Density-matrix bounds for GeF as its bond stretches, (11e, 8o)

The bond length is set to r = 1.5, 1.76, 2.1, 2.6, 3, 3.5 and 4.4 Å. At each point H is the Coulomb Hamiltonian of 11 electrons in the 8 natural orbitals of a ²B₁ CASSCF/def2-SVP solution, with 15 inner orbitals (8 a₁, 1 a₂, 3 b₁, 3 b₂) kept full. This finite model is defined by its integrals in double precision, and its lower bounds say nothing about the continuum.

Orbitals at 1.76 Å (C2v labels; main atomic weights; outer means beyond the valence shells):
1 (a₁): F 2sσ
2 (a₁): Ge 4sσ
3 (b₁), 4 (b₂): F 2pπ
5 (a₁): σ; F 2p 79%, Ge 4p 15%
6 (b₁): Ge 4pπ
7 (a₁): σ*; Ge 4p 47%, F 2p 9%, non-valence 35%
8 (b₂): partly outer F pπ

E(r) is H's lowest doublet eigenvalue, in millihartree (mEh) from −2174.454 hartree. The correlation energy will mean its depth below Φ, the high-spin determinant of these orbitals with most weight in that state. How do the lower bounds hold up along this path, and what do they prove about its shape?

Energy bounds are rounded outwards (lower ones down, upper ones up). The gaps and percentages that follow come from the printed numbers.

⟨H⟩ is linear in the one- and two-electron density matrices (the moments), so its minimum under conditions that every state obeys is a lower bound, here certified in interval arithmetic. The minimizing moments are called the optimum. With annihilators a, occupations n = a†a and their total N, ⟨B†B⟩ ≥ 0 for any linear combination B of monomials aa (D), a†a† (Q) or a†a (G). For aaa (T1) or a†aa (T2), the three-electron terms cancel in ⟨B†B + BB†⟩ ≥ 0. With S_z = S = 1/2, the sum rules are ⟨X(N↑ − 6)⟩ = ⟨X(N↓ − 5)⟩ = ⟨XS₊⟩ = 0 for X = 1 or a†a.

Full CI gives the trial state Ψ (²B₁), which is numerically exact, so the gaps below are the lower bounds' own slack.
r | natural occupations | weight of Φ | correlation energy | E ≤
1.5 Å | 2.00 2.00 2.00 1.98 1.98 1.00 0.02 0.02 | 0.98 | 56.2 | −7.941
1.76 Å | 2.00 2.00 2.00 1.98 1.98 1.00 0.02 0.02 | 0.98 | 62.4 | −62.414
2.1 Å | 2.00 2.00 2.00 1.98 1.97 1.00 0.04 0.02 | 0.97 | 67.3 | −29.136
2.6 Å | 2.00 2.00 2.00 1.98 1.93 1.00 0.07 0.02 | 0.95 | 74.2 | 44.559
3 Å | 2.00 2.00 2.00 1.99 1.74 1.00 0.26 0.01 | 0.85 | 107 | 84.386
3.5 Å | 2.00 2.00 2.00 1.99 1.34 1.00 0.66 0.01 | 0.60 | 180 | 102.709
4.4 Å | 2.00 2.00 2.00 1.99 1.08 1.00 0.92 0.01 | 0.42 | 256 | 107.705
At 3.5 Å and 4.4 Å, Φ is a poor reference. It may lie well above the Hartree–Fock determinant, which would make the relative gaps there look smaller.

Lower bounds, with each gap as a share of the correlation energy:
r | DQ | DQG | DQG+T1 | DQG+T1+T2
1.5 Å | −206.5 (353%) | −9.617 (3.0%) | −9.050 (2.0%) | −8.041 (0.18%)
1.76 Å | −295 (373%) | −64.381 (3.2%) | −63.749 (2.1%) | −62.565 (0.24%)
2.1 Å | −284 (379%) | −31.46 (3.5%) | −30.714 (2.3%) | −29.291 (0.23%)
2.6 Å | −212 (346%) | 41.50 (4.1%) | 42.586 (2.7%) | 44.467 (0.12%)
3 Å | −236 (299%) | 80.96 (3.2%) | 82.386 (1.9%) | 84.283 (0.096%)
3.5 Å | −277 (211%) | 100.16 (1.4%) | 101.599 (0.62%) | 102.645 (0.036%)
4.4 Å | −331 (171%) | 105.969 (0.68%) | 107.121 (0.23%) | 107.683 (0.0086%)
mean seconds | 0.4 | 0.7 | 1.2 | 8.9

Next is the DQG optimum, uncertified. An eigenvalue is the least value of a condition's mean square over B with coefficients of norm 1 (– if above −10⁻⁵).
r | DQG gap | largest difference from Ψ's occupations | T1 eigenvalue | T2 eigenvalue | gap closed by T1
1.5 Å | 1.676 | 0.0013 | −0.00073 | −0.0011 | 34%
1.76 Å | 1.967 | 0.0016 | −0.00096 | −0.0014 | 32%
2.1 Å | 2.324 | 0.0026 | −0.0012 | −0.0020 | 32%
2.6 Å | 3.059 | 0.0050 | −0.0014 | −0.0031 | 36%
3 Å | 3.426 | 0.0067 | −0.0031 | −0.0035 | 42%
3.5 Å | 2.549 | 0.026 | −0.0034 | −0.0034 | 56%
4.4 Å | 1.736 | 0.039 | −0.0032 | −0.0027 | 66%

At 1.76 Å, Ψ has the leading weights |22222100⟩ 0.976, |22211111⟩ 0.0091, |22220120⟩ 0.0060 (digits are occupations of that point's natural orbitals, in order). The DQG optimum violates T1, for example on orbitals 2 [Ge 4sσ], 3 [F 2pπ], 5 [σ], 6 [Ge 4pπ] and 7 [σ*]. Take B₁ = a₅↑a₃↓a₂↓ and B₂ = a₇↑a₆↓a₂↓ (braces are anticommutators).
rounded mean of | Ψ | DQG
{B₁†, B₁} = n₂↓n₃↓n₅↑ + (1−n₂↓)(1−n₃↓)(1−n₅↑) = 1 − n₂↓ − n₃↓ − n₅↑ + n₂↓n₃↓ + n₂↓n₅↑ + n₃↓n₅↑ | 0.9860 | 0.9854
{B₂†, B₂} = n₂↓n₆↓n₇↑ + (1−n₂↓)(1−n₆↓)(1−n₇↑) | 0.0011 | 0.0005
{B₁†, B₂} = [n₂↓ + (1−n₂↓)]a†₃↓a†₅↑a₇↑a₆↓ = a†₃↓a†₅↑a₇↑a₆↓ | 0.0295 | 0.0310
In the last column the cross term's size exceeds the Cauchy–Schwarz limit √(0.9854×0.0005) = 0.0222. For B = B₁ − 23B₂, ⟨B†B + BB†⟩ = 0.9854 + 529×0.0005 − 46×0.0310 = −0.1761, against 0.2109 in Ψ. Alone, this 2×2 block gives E ≥ −64.369, closing 0.6% of the gap.

That optimum also violates T2, for example on orbitals 4 [F 2pπ], 7 [σ*] and 8 [partly outer F pπ]. For B = a†₇↑a₈↓a₄↓, {B†, B} = n₄↓(1−n₇↑)n₈↓ + (1−n₄↓)n₇↑(1−n₈↓) = n₇↑ − n₄↓n₇↑ + n₄↓n₈↓ − n₇↑n₈↓ has the mean 0.0004 in Ψ, but −0.0004 in that optimum. Alone, this inequality gives E ≥ −64.371, closing 0.5% of the gap.

At 3 Å, where the DQG gap is largest in mEh, Ψ has the leading weights |22222100⟩ 0.853, |22220120⟩ 0.112, |22221110⟩ 0.022. The DQG optimum violates T1, for example on orbitals 4 [F 2pπ], 5 [σ] and 8 [outer F pπ]. For B = a₈↓a₅↓a₄↓, {B†, B} = n₄↓n₅↓n₈↓ + (1−n₄↓)(1−n₅↓)(1−n₈↓) = 1 − n₄↓ − n₅↓ − n₈↓ + n₄↓n₅↓ + n₄↓n₈↓ + n₅↓n₈↓ has the rounded mean 0.000 in Ψ, but −0.002 in that optimum. Alone, this inequality gives E ≥ 81.10, closing 4.1% of the gap.

That optimum also violates T2, for example on orbitals 4 [F 2pπ], 7 [σ*] and 8 [outer F pπ]. For B = a†₇↓a₈↓a₄↓, {B†, B} = n₄↓(1−n₇↓)n₈↓ + (1−n₄↓)n₇↓(1−n₈↓) = n₇↓ − n₄↓n₇↓ + n₄↓n₈↓ − n₇↓n₈↓ has the mean 0.0003 in Ψ, but −0.0012 in that optimum. Alone, this inequality gives E ≥ 80.99, closing 0.9% of the gap.

At 4.4 Å, Ψ has the leading weights |22222100⟩ 0.418, |22220120⟩ 0.338, |22221110⟩ 0.241. The DQG optimum violates T1, for example on orbitals 4 [F 2pπ], 5 [σ], 7 [σ*] and 8 [outer F pπ]. Take B₁ = a₈↑a₇↓a₄↓ and B₂ = a₈↑a₅↓a₄↓.
rounded mean of | Ψ | DQG
{B₁†, B₁} = n₄↓n₇↓n₈↑ + (1−n₄↓)(1−n₇↓)(1−n₈↑) = 1 − n₄↓ − n₇↓ − n₈↑ + n₄↓n₇↓ + n₄↓n₈↑ + n₇↓n₈↑ | 0.0001 | 0.0035
{B₂†, B₂} = n₄↓n₅↓n₈↑ + (1−n₄↓)(1−n₅↓)(1−n₈↑) | 0.0001 | 0.0024
{B₁†, B₂} = [n₄↓n₈↑ − (1−n₄↓)(1−n₈↑)]a†₇↓a₅↓ = −(1 − n₄↓ − n₈↑)a†₇↓a₅↓ | 0.0000 | 0.0058
In the last column the cross term's size exceeds the Cauchy–Schwarz limit √(0.0035×0.0024) = 0.0029. For B = B₁ − B₂, ⟨B†B + BB†⟩ = 0.0035 + 0.0024 − 2×0.0058 = −0.0057, against 0.0002 in Ψ. Alone, this 2×2 block, the better of two tried, gives E ≥ 106.105, closing 7.8% of the gap.

One point's lower bound and another's upper bound enclose E(4.4 Å) − E(1.76 Å), which the trial energies put at 170.119.
conditions | at least | at most | width over that
DQG | 105.969 − (−62.414) = 168.383 | 107.705 − (−64.381) = 172.086 | 2.2%
DQG+T1 | 107.121 − (−62.414) = 169.535 | 107.705 − (−63.749) = 171.454 | 1.1%
DQG+T1+T2 | 107.683 − (−62.414) = 170.097 | 107.705 − (−62.565) = 170.27 | 0.10%
DQG proves that 1.76 Å is the lowest of these points in this orbital space, whereas DQ cannot rule out 1.5 Å, 2.1 Å, 2.6 Å, 3 Å, 3.5 Å or 4.4 Å.